A ground-state bootstrap for a spin-½ chain with XXZ, ZX and X terms

Each site n ∈ ℤ has a spin ½, with Pauli matrices Xₙ, Yₙ, Zₙ, and

H = Σₙ [−XₙXₙ₊₁Zₙ₊₂ + 1.5 ZₙXₙ₊₁ + 0.75 Xₙ].

Without a trial state, bound ⟨XₙZₙ₊₂⟩ and the energy per site, e, in every translation-invariant ground state.

Bounds are rounded outwards (lower ones down, upper ones up). Widths and percentages come from the printed bounds.

A ground state is stationary and no local operator A can lower its energy, so ⟨[H, A]⟩ = 0 and ⟨A†[H, A]⟩ ≥ 0. Here

[H, Xₙ] = 2i(1.5YₙXₙ₊₁ − Xₙ₋₂Xₙ₋₁Yₙ),
[H, Yₙ] = 2i(0.75Zₙ + 1.5Zₙ₋₁Zₙ − 1.5XₙXₙ₊₁ + Xₙ₋₂Xₙ₋₁Xₙ − Xₙ₋₁ZₙZₙ₊₁ − ZₙXₙ₊₁Zₙ₊₂),
[H, Zₙ] = 2i(−0.75Yₙ − 1.5Zₙ₋₁Yₙ + Xₙ₋₁YₙZₙ₊₁ + YₙXₙ₊₁Zₙ₊₂).

A semidefinite program over locally translation-invariant density matrices on four spins gives only ⟨XₙZₙ₊₂⟩ ≥ −1. Each line adds one equation, or the real part of one inequality, rescaled and with its strings translated to the origin. It was picked for its gain and brevity, from up to 12 violated ones tried at that step. Its value at the previous optimum and the program's new bound follow. Any last steps that gained almost nothing are left out.
- A = Y₂ − 2iZ₂ + Z₁Y₂: ⟨33X₁ + 36Z₁ − 16X₁Z₂ + 60Z₁X₂ − 16X₁Z₃ − 48X₁X₂Z₃ + 12Z₁Z₂X₃ − 16Z₁X₃Z₄ − 8Z₁X₂X₃Z₄⟩ ≤ −36 (was 16.00), and now ⟨XₙZₙ₊₂⟩ ≥ −0.736.
- A = Z₁Y₂X₃: ⟨3Y₁Y₂X₃ + 4Y₁Z₂Y₃ − 3Z₁Z₂X₃ + 4Z₁Z₂Z₄⟩ = 0 (was 1.62), and now ⟨XₙZₙ₊₂⟩ ≥ −0.708.
- A = Y₁: ⟨3Z₁ − 6X₁X₂ + 6Z₁Z₂ + 4X₁X₂X₃ − 4X₁Z₂Z₃ − 4Z₁X₂Z₃⟩ = 0 (was 1.18), and now ⟨XₙZₙ₊₂⟩ ≥ −0.703.
- A = X₁Y₂: ⟨3X₁Z₂ − 4Z₁Z₂ + 4X₁X₃ − 6X₁X₂X₃ − 4X₁X₂Y₃Y₄ − 4X₁Z₂X₃Z₄⟩ = 0 (was 1.23), and now ⟨XₙZₙ₊₂⟩ ≥ −0.687.

Starting afresh from ⟨XₙZₙ₊₂⟩ ≤ 1:
- A = 2X₁ − iY₁X₂: ⟨3X₁ + 42Z₁X₂ − 24X₁X₂Z₃ − 16X₁X₂X₄⟩ ≤ −24 (was 0.00), and now ⟨XₙZₙ₊₂⟩ ≤ 0.755.
- A = 2Z₂ + iZ₁Y₂: ⟨9X₁ + 6Z₁ + 21Z₁X₂ − 18X₁X₂Z₃ − 8Z₁X₃Z₄⟩ ≤ −12 (was −8.57), and now ⟨XₙZₙ₊₂⟩ ≤ 0.716.
- A = Y₁X₂: ⟨6X₁ − 3Z₁X₂ + 4Z₁Z₃ − 6Y₁Y₂X₃ − 6Z₁Z₂X₃ − 4X₁X₂X₃X₄⟩ = 0 (was 2.66), and now ⟨XₙZₙ₊₂⟩ ≤ 0.681.

Starting afresh from e ≤ 1.753:
- A = Z₂ + iZ₁Y₂: ⟨9X₁ + 6Z₁ + 24Z₁X₂ − 12X₁X₂Z₃ − 8Z₁X₃Z₄⟩ ≤ −12 (was 32.06), and now e ≤ 0.011.
- A = X₁Y₂ − iX₁Z₂: ⟨3X₁ − 4X₁Z₂ + 3Z₁X₂ − 4X₁Z₃ − 14X₁X₂Z₃ − 4X₁X₂Z₃X₄⟩ ≤ −3 (was 10.43), and now e ≤ −0.258.
- A = 2X₁ − iY₁X₂: ⟨3X₁ + 42Z₁X₂ − 24X₁X₂Z₃ − 16X₁X₂X₄⟩ ≤ −24 (was −3.26), and now e ≤ −0.407.

The state may be averaged over complex conjugation and over the Pauli strings that commute with H, which settles many equations. With the remaining ones that fit the window (for single strings A within it), and the inequalities of all A on k adjacent spins, the bounds are as follows. Widths are those of e, relative to the estimate |e| ≈ 1.84941 from the trial state below.

spins | k | equations | ⟨XₙZₙ₊₂⟩ | e | width / |e| | time
3 | 1 | 1 | −0.800 to 0.997 | −2.050 to 0.237 | 124% | 0.07 s
4 | 2 | 6 | −0.594 to 0.553 | −1.871 to −0.715 | 63% | 0.1 s
5 | 3 | 28 | −0.428 to 0.153 | −1.8576 to −1.143 | 39% | 2 s
6 | 3 | 121 | −0.421 to 0.074 | −1.8576 to −1.204 | 35% | 34 s

A matrix-product state of bond dimension 32 has ⟨XₙZₙ₊₂⟩ = −0.4124 and proves e ≤ −1.84941. On five spins:

conditions | ⟨XₙZₙ₊₂⟩
equations only | −0.607 to 0.652
equations, k = 1 | −0.537 to 0.652
equations, k = 2 | −0.453 to 0.444
equations, k = 3 | −0.428 to 0.153
e ≤ −1.84941 only | −0.470 to −0.365
equations, k = 3, e ≤ −1.84941 | −0.425 to −0.404

The interval from commutators, of width 0.581, is 5.5 times wider than the one from the trial energy, of width 0.105. On five spins positivity alone gives e ≥ −1.8576, and commutators add nothing to these digits. Without a trial state, the best bounds are −0.421 ≤ ⟨XₙZₙ₊₂⟩ ≤ 0.074 and −1.8576 ≤ e ≤ −1.204. They come from the first table's row for six spins. The programs' certificates are not printed.